Two-electron density-matrix bounds for GeH₂⁻, (7e, 6o)

The model geometry is C2v, with these bond lengths in Å: each Ge–H 1.63. Angle: H1–Ge–H2 91°. H is the Coulomb Hamiltonian of 7 electrons in the 6 natural orbitals of a ²B₁ CASSCF/cc-pVTZ solution, with 14 inner orbitals (7 a₁, 1 a₂, 3 b₁, 3 b₂) kept full. This finite model is defined by its integrals in double precision, and its lower bounds say nothing about the continuum.

Orbitals (C2v labels; main atomic weights):
1 (a₁): on Ge; Ge 4s 82%, Ge 4p 10%
2 (a₁): σ(Ge–H); Ge 4p 51%, H 1s 48%
3 (b₂): σ(Ge–H); H 1s 61%, Ge 4p 38%
4 (b₁): Ge 4pπ
5 (b₂): σ*(Ge–H); Ge 4p 59%, H 1s 39%
6 (a₁): σ*(Ge–H); H 1s 42%, Ge 4p 37%

The determinant Φ with occupations |222100⟩ and unpaired spins up lies at −2076.5291 hartree. E is H's lowest doublet eigenvalue, in millihartree (mEh) from there, and −E will be called the correlation energy. How closely does each positivity condition bound E, and what does it forbid?

Energy bounds are rounded outwards (lower ones down, upper ones up). The gaps and percentages that follow come from the printed numbers, and are rounded down where marked ≥.

⟨H⟩ is linear in the one- and two-electron density matrices (the moments), so its minimum under conditions that every state obeys is a lower bound, here certified in interval arithmetic. The minimizing moments are called the optimum. With annihilators a, occupations n = a†a and their total N, ⟨B†B⟩ ≥ 0 for any linear combination B of monomials aa (D), a†a† (Q) or a†a (G). For aaa (T1) or a†aa (T2), the three-electron terms cancel in ⟨B†B + BB†⟩ ≥ 0. With S_z = S = 1/2, the sum rules are ⟨X(N↑ − 4)⟩ = ⟨X(N↓ − 3)⟩ = ⟨XS₊⟩ = 0 for X = 1 or a†a. They fix 6 ↑↑, 12 ↑↓ and 3 ↓↓ electron pairs, and 1, 6 and 3 hole pairs. The 314 distinct moments fill blocks of these sizes.
operators | A₁ | A₂ | B₁ | B₂
D, Q, ΔS_z = 0 | 14 | 4 | 6 | 12
D, Q, ΔS_z = ±1 | 4 | 2 | 3 | 6
G, ΔS_z = 0 | 28 | 8 | 12 | 24
G, ΔS_z = ±1 | 14 | 4 | 6 | 12
T1, ΔS_z = ±1/2 | 27 | 18 | 17 | 28
T1, ΔS_z = ±3/2 | 4 | 6 | 4 | 6
T2, ΔS_z = ±1/2 | 99 | 54 | 57 | 96
T2, ΔS_z = ±3/2 | 27 | 18 | 17 | 28

H couples Φ by V = 114 mEh to a function with occupations |211111⟩ that lies Δ = 1244 above it, so those two alone reach about Δ/2 − √(V² + Δ²/4) = −10. Full CI (49 ²B₁ functions) gives a state Ψ with the leading weights |222100⟩ 0.967, |211111⟩ 0.013, |220120⟩ 0.0055, |220102⟩ 0.0038, |202102⟩ 0.0032, |202120⟩ 0.0026 and occupations 1.996, 1.974, 1.967, 1.000, 0.033, 0.030. Ψ proves E ≤ −33.5449 and is numerically exact, so a lower bound's gap to that is its own slack. Among cheaper upper bounds, CISD (27 functions) gives −32.98 and CISDT (44 functions) gives −33.11, with excitations counted by orbital occupations.

In the ladder, Pauli caps each spin orbital at one electron. An eigenvalue is the least value of a condition's mean square over B with coefficients of norm 1, and the last column has those below −10⁻⁵ of the next two conditions, at each optimum.
conditions | E ≥ | gap | gap over −E | seconds | eigenvalues
D | −2121 | 2087.4551 | 6223% | 0.03 | Q −2.4, G −8.7
D+Pauli | −1275 | 1241.4551 | 3701% | 0.03 | Q −1.0, G −4.3
DQ | −52.52 | 18.9751 | 57% | 0.05 | G −0.096, T1 −0.044
DG | −39.86 | 6.3151 | 19% | 0.07 | Q −0.025, T1 −0.025
DQG | −35.268 | 1.7231 | 5.1% | 0.09 | T1 −0.0025, T2 −0.0041
DQG+T1 | −34.013 | 0.4681 | 1.4% | 0.2 | T2 −0.0012
DQG+T2 | −33.5492 | 0.0043 | 0.013% | 1 | –
DQG+T1+T2 | −33.5484 | 0.0035 | 0.010% | 1.1 | –

D alone lets orbital 3 [σ(Ge–H)] hold 3.44 electrons, and Pauli closes 41% of the D gap.

The D+Pauli optimum violates Q, for example on orbitals 1 [on Ge] and 5 [σ*(Ge–H)]. For B = a†₁↑a†₅↑, B†B = (1−n₁↑)(1−n₅↑) = 1 − n₁↑ − n₅↑ + n₁↑n₅↑ has the rounded mean 0.000 in Ψ, but −0.923 in that optimum. In all, Q closes 98% of the D+Pauli gap. Imposing this inequality alone gives E ≥ −1255, or 1.6% of the gain from Q. All of Q on these 2 orbitals gives E ≥ −1207, or 5.6% of that gain.

The DQ optimum violates G, for example on orbitals 5, 6 [σ*(Ge–H)]. Take B₁ = a†₅↓a₆↑ and B₂ = a†₆↓a₅↑.
rounded mean of | Ψ | DQ
B₁†B₁ = (1−n₅↓)n₆↑ = n₆↑ − n₅↓n₆↑ | 0.009 | 0.003
B₂†B₂ = n₅↑(1−n₆↓) = n₅↑ − n₅↑n₆↓ | 0.011 | 0.001
B₁†B₂ = a†₆↑a₅↓a†₆↓a₅↑ = −a†₆↑a†₆↓a₅↓a₅↑ | −0.008 | −0.017
In the last column the cross term's size exceeds the Cauchy–Schwarz limit √(0.003×0.001) = 0.002. For B = B₁ + B₂, ⟨B†B⟩ = 0.003 + 0.001 − 2×0.017 = −0.030, against 0.004 in Ψ. In all, G closes 91% of the DQ gap. Imposing this 2×2 block alone gives E ≥ −51.14, or 8.0% of the gain from G. All of G on these 2 orbitals gives E ≥ −46.02, or 38% of that gain.

The DG optimum violates Q, for example on orbitals 1 [on Ge], 3 [σ(Ge–H)] and 5 [σ*(Ge–H)]. Take B₁ = a†₅↑a†₅↓, B₂ = a†₃↑a†₃↓ and B₃ = a†₁↑a†₁↓.
rounded mean of | Ψ | DG
B₁†B₁ = (1−n₅↑)(1−n₅↓) = 1 − n₅↑ − n₅↓ + n₅↑n₅↓ | 0.976 | 0.975
B₂†B₂ = (1−n₃↑)(1−n₃↓) = 1 − n₃↑ − n₃↓ + n₃↑n₃↓ | 0.010 | 0.005
B₃†B₃ = (1−n₁↑)(1−n₁↓) = 1 − n₁↑ − n₁↓ + n₁↑n₁↓ | 0.001 | 0.004
B₁†B₂ = a₅↓a₅↑a†₃↑a†₃↓ = a†₃↑a†₃↓a₅↓a₅↑ | −0.074 | −0.085
B₁†B₃ = a₅↓a₅↑a†₁↑a†₁↓ = a†₁↑a†₁↓a₅↓a₅↑ | −0.032 | −0.085
B₂†B₃ = a₃↓a₃↑a†₁↑a†₁↓ = a†₁↑a†₁↓a₃↓a₃↑ | 0.003 | −0.002
For B = B₁ + 4B₂ + 4B₃, the last column gives ⟨B†B⟩ = 0.975 + 16×0.005 + 16×0.004 − 8×0.085 − 8×0.085 − 32×0.002 = −0.305, against 0.400 in Ψ. In all, Q closes 73% of the DG gap. Imposing this 3×3 block alone gives E ≥ −38.54, or 29% of the gain from Q. All of Q on these 3 orbitals gives E ≥ −38.25, or 35% of that gain.

The DQG optimum violates T1, for example on orbitals 2 [σ(Ge–H)] and 4 [Ge 4pπ]. For B = a₄↓a₄↑a₂↓ (braces are anticommutators), {B†, B} = n₂↓n₄↑n₄↓ + (1−n₂↓)(1−n₄↑)(1−n₄↓) = 1 − n₂↓ − n₄↑ − n₄↓ + n₂↓n₄↑ + n₂↓n₄↓ + n₄↑n₄↓ has the rounded mean 0.0000 in Ψ, but −0.0009 in that optimum. In all, T1 closes 73% of the DQG gap. Imposing this inequality alone gives E ≥ −35.264, or 0.3% of the gain from T1. All of T1 on these 2 orbitals gives E ≥ −35.264, or 0.3% of that gain.

The DQG optimum violates T2, for example on orbitals 3 [σ(Ge–H)] and 4 [Ge 4pπ]. For B = a†₃↑a₄↓a₄↑, {B†, B} = (1−n₃↑)n₄↑n₄↓ + n₃↑(1−n₄↑)(1−n₄↓) = n₃↑ − n₃↑n₄↑ − n₃↑n₄↓ + n₄↑n₄↓ has the rounded mean 0.0000 in Ψ, but −0.0012 in that optimum. In all, T2 closes 99.8% of the DQG gap. Imposing this inequality alone gives E ≥ −35.261, or 0.4% of the gain from T2. All of T2 on these 2 orbitals gives E ≥ −35.261, or 0.4% of that gain.

The DQG+T1 optimum violates T2, for example on orbitals 1 [on Ge], 2 [σ(Ge–H)] and 4 [Ge 4pπ]. Take B₁ = a†₁↓a₄↓a₄↑ and B₂ = a†₂↓a₄↓a₄↑.
rounded mean of | Ψ | DQG+T1
{B₁†, B₁} = (1−n₁↓)n₄↑n₄↓ + n₁↓(1−n₄↑)(1−n₄↓) = n₁↓ − n₁↓n₄↑ − n₁↓n₄↓ + n₄↑n₄↓ | 0.00000 | 0.00051
{B₂†, B₂} = (1−n₂↓)n₄↑n₄↓ + n₂↓(1−n₄↑)(1−n₄↓) | 0.00000 | 0.00003
{B₁†, B₂} = −[n₄↑n₄↓ − (1−n₄↑)(1−n₄↓)]a†₂↓a₁↓ = (1 − n₄↑ − n₄↓)a†₂↓a₁↓ | 0.00000 | −0.00040
In the last column the cross term's size exceeds the Cauchy–Schwarz limit √(0.00051×0.00003) = 0.00012. For B = B₁ + B₂, ⟨B†B + BB†⟩ = 0.00051 + 0.00003 − 2×0.00040 = −0.00026, against 0.00000 in Ψ. In all, T2 closes 99.3% of the DQG+T1 gap. Imposing this 2×2 block alone gives E ≥ −34.011, or 0.4% of the gain from T2. All of T2 on these 3 orbitals gives E ≥ −34.011, or 0.4% of that gain.

The optima's moments, here and above, are uncertified. In this selection, n with no arrow counts both spins, and S is an orbital's spin.
rounded mean of | Ψ | DQG+T1+T2 | DQG+T1 | DQG | DQ
n₁ | 1.996 | 1.996 | 1.995 | 1.993 | 1.976
n₂ | 1.974 | 1.974 | 1.973 | 1.972 | 1.961
n₃ | 1.967 | 1.967 | 1.967 | 1.966 | 1.958
n₄ | 1.000 | 1.000 | 1.001 | 1.002 | 1.023
n₅ | 0.033 | 0.033 | 0.034 | 0.037 | 0.042
n₆ | 0.030 | 0.030 | 0.030 | 0.030 | 0.040
a†₅↑a†₅↓a₃↓a₃↑ | −0.074 | −0.074 | −0.075 | −0.084 | −0.098
a†₆↑a†₆↓a₃↓a₃↑ | −0.061 | −0.061 | −0.062 | −0.062 | −0.091
a†₆↑a†₆↓a₂↓a₂↑ | −0.057 | −0.057 | −0.058 | −0.064 | −0.094
S₂·S₃ | −0.009 | −0.009 | −0.008 | −0.008 | −0.012

So −33.5484 ≤ E ≤ −33.5449. CISD provably holds at least 32.98/35.268 ≥ 93.5% of the correlation energy by DQG, and 32.98/33.5484 ≥ 98.3% by DQG+T1+T2.